38 particles with the Riesz repulsion 1/r⁹ in a periodic 3D cell

38 identical classical particles lie in a periodic cell of volume 38, which is a cube. They and their images interact by v(r) = 1/r⁹. Enclose e₀, the least value of the energy per particle e.

Bounds are rounded outwards (lower ones down, upper ones up). Gaps come from the printed bounds.

The edges are 3.362, 3.362, 3.362, and the wave exp(2πik·x) with indices (n₁ n₂ n₃) has k² = q/11.303, where q = n₁² + n₂² + n₃². Take Ewald's split v = s + w with s = ∫ exp(−τr²) τ^(7/2) dτ/Γ(9/2) over τ > π, and let a hat denote the Fourier transform. Then e = b + ½ Σ s(r) + ½ Σ m ŵ(k). The first sum is over a particle's partners and images, averaged over particles, and the second over k ≠ 0, with m = |Σ exp(2πik·x)|²/1444. The constant is b = [ŵ(0) − w(0)]/2 = 0.825. Both sums are nonnegative, so e₀ ≥ 0.82.

A Bravais lattice fits if its reciprocal basis has integer indices with determinant ±38. The best found are:
basis | q | first three r (partners) | ½ Σ s | ½ Σ m ŵ | e, at most
(2 2 −2) (2 −1 3) (3 −2 −1) | 12, 14, 14 | 1.091 (6), 1.157 (6), 1.59 (6) | 1.21 | 0.23 | 2.27
(3 −2 0) (0 3 −2) (2 2 2) | 13, 13, 12 | 1.02 (2), 1.091 (6), 1.279 (4) | 1.46 | 0.25 | 2.54
(1 −1 −3) (3 −2 0) (2 3 1) | 11, 13, 14 | 0.961 (2), 1.039 (2), 1.187 (2) | 1.84 | 0.27 | 2.94
(3 −1 0) (0 3 −2) (1 3 2) | 10, 13, 14 | 0.973 (2), 1.047 (2), 1.109 (2) | 1.85 | 0.28 | 2.96
None of 304 numerical descents beats the first.

Following Delsarte and Yudin, move a function g(x) = Σ g_k cos(2πk·x)/38 from the first sum to the second. Both stay nonnegative if g lies below s summed over images and g_k ≥ −ŵ(k), and the bound rises by [g₀ − g(0)]/2. Linear programs find g, and Taylor bounds on boxes prove the inequality. Gaps are relative to the 1.45 between b and the upper bound. Unused waves have g_k = 0, so their ½ Σ m ŵ is dropped, which is listed for the best trial on the same scale. The relaxed (dual) optimum can give an unused wave an impossible m ≤ −0.002, and the first with k² < 5.5 is named.
q up to | waves | lower bound | gap | dropped | violated | seconds
4 | 32 | 0.93 | 92% | 16% | m(2 1 0) = −0.35 | 0.3
8 | 92 | 1.55 | 50% | 16% | m(2 2 1) = −0.20 | 0.5
13 | 202 | 1.86 | 28% | 11% | m(4 1 1) = −0.13 | 0.8
27 | 618 | 2.11 | 11% | under 0.1% | m(4 3 2) = −0.021 | 1.7
41 | 1140 | 2.13 | 9.7% | under 0.1% | m(5 3 3) = −0.017 | 9.9
54 | 1742 | 2.13 | 9.7% | under 0.1% | m(7 2 2) = −0.021 | 14
So 2.13 ≤ e₀ ≤ 2.27.

Some waves of the best certificate, with m averaged over those related by symmetry (uncertified; 0 means zero within the solvers' tolerance):
indices | number | q | k | ŵ | ŵ + g_k | m, relaxed | m, trial
(1 0 0) | 6 | 1 | 0.297 | 3.32 | 9.50 | 0 | 0
(1 1 0) | 12 | 2 | 0.421 | 2.28 | 6.80 | 0 | 0
(1 1 1) | 8 | 3 | 0.515 | 1.58 | 4.79 | 0 | 0
(2 0 0) | 6 | 4 | 0.595 | 1.11 | 3.42 | 0 | 0
(2 1 0) | 24 | 5 | 0.665 | 0.783 | 2.32 | 0 | 0
(2 1 1) | 24 | 6 | 0.729 | 0.556 | 1.53 | 0 | 0
(2 2 0) | 12 | 8 | 0.841 | 0.284 | 0.618 | 0 | 0
(2 2 1) | 24 | 9 | 0.892 | 0.204 | 0.365 | 0 | 0
(3 0 0) | 6 | 9 | 0.892 | 0.204 | 0.377 | 0 | 0
(3 1 0) | 24 | 10 | 0.941 | 0.147 | 0.193 | 0 | 0
(3 1 1) | 24 | 11 | 0.987 | 0.106 | 0.090 | 0 | 0
(2 2 2) | 8 | 12 | 1.030 | 0.0771 | 0.037 | 0 | 0.25
(3 2 0) | 24 | 13 | 1.072 | 0.0560 | 0 | 0.012 | 0
(3 2 1) | 48 | 14 | 1.113 | 0.0407 | 0 | 0.18 | 0.13
(4 0 0) | 6 | 16 | 1.190 | 0.0217 | 0 | 0.27 | 0
(3 2 2) | 24 | 17 | 1.226 | 0.0158 | 0 | 0.036 | 0
(4 1 0) | 24 | 17 | 1.226 | 0.0158 | 0 | 0.065 | 0
(3 3 0) | 12 | 18 | 1.262 | 0.0116 | 0 | 0.068 | 0
(4 1 1) | 24 | 18 | 1.262 | 0.0116 | 0.0077 | 0 | 0.25
(3 3 1) | 24 | 19 | 1.297 | 0.00849 | 0.011 | 0 | 0
Over all waves, and from unrounded values, the trial's ½ Σ (ŵ + g_k) m is 62% of the gap, with 29% from (2 2 2), and its pairs' s − g is the rest.

The infinite fcc crystal has e = 2.21. That lies within the enclosure, so no frustration is proved.